Weighted cluster bounds for the Kondo lattice model on the two-leg ladder at n = 1

Spin-½ electrons move on an infinite one-dimensional lattice with sites A and B in each cell. Each site i also has a localized spin ½, labelled i′. Each cell's bonds, with the far end's cell offset in brackets, are of two types:
  α (legs): A–A(1), B–B(1), with t = 1
  β (rungs): A–B, with t = 0.7
Each site has three bonds.

  H = −Σ_bonds t T_ij + Σ_sites J_K S_i·S_i′,

with T_ij = Σ_σ (c†_iσ c_jσ + h.c.) and S_i the spin at i. Here J_K = 3. There is n = 1 electron per site, and e is the ground-state energy per site. How well do clusters of 2 to 5 sites, and stars, bound e from below?

Bounds are rounded outwards (lower ones down, upper ones up), and levels are rounded down unless marked “about”. Gaps and percentages come from the printed numbers.

Single bonds. Sharing each site's terms equally among its bonds writes H as a sum of two-site operators h.
  α, 2 per cell: h = −T_12 + (S_1·S_1′ + S_2·S_2′). With N = 0 to 4 electrons the lowest levels are 0, −0.25 − 0.5√7 ≥ −1.5729, −2.3074, −0.25 − 0.5√7 ≥ −1.5729 and 0.
  β, 1 per cell: h = −0.7 T_12 + (S_1·S_1′ + S_2·S_2′). The levels are 0, −0.25 − 0.1√109 ≥ −1.2941, −1.8859, −0.25 − 0.1√109 ≥ −1.2941 and 0.
The minima add, so e ≥ [2 × (−2.3074) − 1.8859]/2 ≥ −3.2504.

Stars. Give each site its own terms and half of each of its bonds. Its neighbours then enter through a single orbital 2, with hopping ½√(Σt²).
  Σt² = 2 × 1² + 0.7², so h = −√0.6225 T_12 + 3 S_1·S_1′, with lowest levels 0, −2.4991, −2.5617, −2.4991 and 0 for N = 0 to 4.
So e ≥ 2 × (−2.5617)/2 = −2.5617.

Upper bounds come from trial states. Uncorrelated sites, filled at random so as to minimize just the on-site terms, have energy −2.25. A Fermi sea among frozen local spins (hardly any net spin) gives e ≤ −1.6103. Matrix-product states of bond dimension 16, 40 and 100 give e ≤ −2.5048, −2.5283 and −2.5304. A gap is the distance from a lower bound to −2.5304, relative to the energy −2.25 + 2.5304 = 0.2804 gained over the uncorrelated sites.

Anderson's clusters. Averaging a ground state over the lattice's symmetries keeps its energy and gives equivalent terms equal means. All sites are equivalent. So if a cluster operator h has the same total coefficient, for each type of term, as one cell of H, then 2e = ⟨h⟩, which is at least the lowest level λ of h over all sectors of particle number and Sᶻ. Particle–hole symmetry makes a chemical potential unnecessary. A cluster's means refer to the lowest state of h, or to a mixture if there are several. The table gives the lower bound on e when each total is shared equally, and when the shares are optimized. Sites are named by position, so B1 is site B of cell 1.
row | sites | shape | bonds | largest sector | equal weights | optimized | gap | seconds
(a) | A0 B0 A1 | path | 1α 1β | 56 | −3.1235 | −2.8359 | 109% | <0.1
(b) | A0 B0 A1 B1 | 4-ring | 2α 2β | 346 | −2.8074 | −2.8074 | 99% | <0.1
(c) | A0 A1 B1 A2 | star | 2α 1β | 346 | −2.8343 | −2.5569 | 9.5% | 0.2
(d) | A0 B0 A1 B1 A2 | 4-ring, one dangling site | 3α 2β | 2252 | −2.7142 | −2.5547 | 8.7% | 6
Optimized, (c) with 4 sites beats every equal-weight row. At equal size, optimized (c) beats (b) despite having fewer bonds.

Number the sites as listed, from 1. Row (a) has bonds α 13, β 12. Its optimized weights round to
  h = −2 T_13 − 0.7 T_12 + 5.55 S_1·S_1′ + 0.45 S_3·S_3′.
With 0, 1, 2, … electrons the lowest levels are about 0.00, −5.05, −5.669, −5.672, −5.669, −5.05, 0.00. The proved minimum gives e ≥ −5.6717/2 ≥ −2.8359.

Row (c) has bonds α 12 24, β 23. In its certificate, h is the sum over rows of the coefficient times the average of the operators.
operators | equal share | mean at equal shares (uncertified) | optimized coefficient, rounded
S_i·S_i′, total 6:
  S_1·S_1′, S_4·S_4′ | 1/2 | −0.59 | 0.16
  S_2·S_2′ | 1/4 | −0.40 | 5.84
  S_3·S_3′ | 1/4 | −0.69 | 0
The terms that leave no choice add −2(T_12 + T_24)/2 − 0.7 T_23.
The levels are about 0.00, −4.89, −5.06, −5.111, −5.114, −5.111, −5.06, −4.89, 0.00. The proved minimum gives e ≥ −5.1137/2 ≥ −2.5569. Equal weights let ⟨S_2·S_2′⟩ exceed ⟨S_3·S_3′⟩ by 0.29, and the optimum brings both to about −0.63.

Reweighting (c) gains 0.2774, or 91% of its gap at equal weights.

The gap 0.0265 of (c) splits among the terms of H by the difference of their uncertified means:
term | coefficient per site | mean in the bound | in the best trial state | part of the gap
T_ij on α bonds | −1 | 0.5393 | 0.4598 | 0.080
T_ij on β bonds | −0.35 | 0.3816 | 0.2898 | 0.032
S_i·S_i′ | 3 | −0.6280 | −0.6564 | −0.085

Result: −2.5547 ≤ e ≤ −2.5304, a gap of 8.7%. The lower bound comes from row (d), by a separate certificate that is not shown.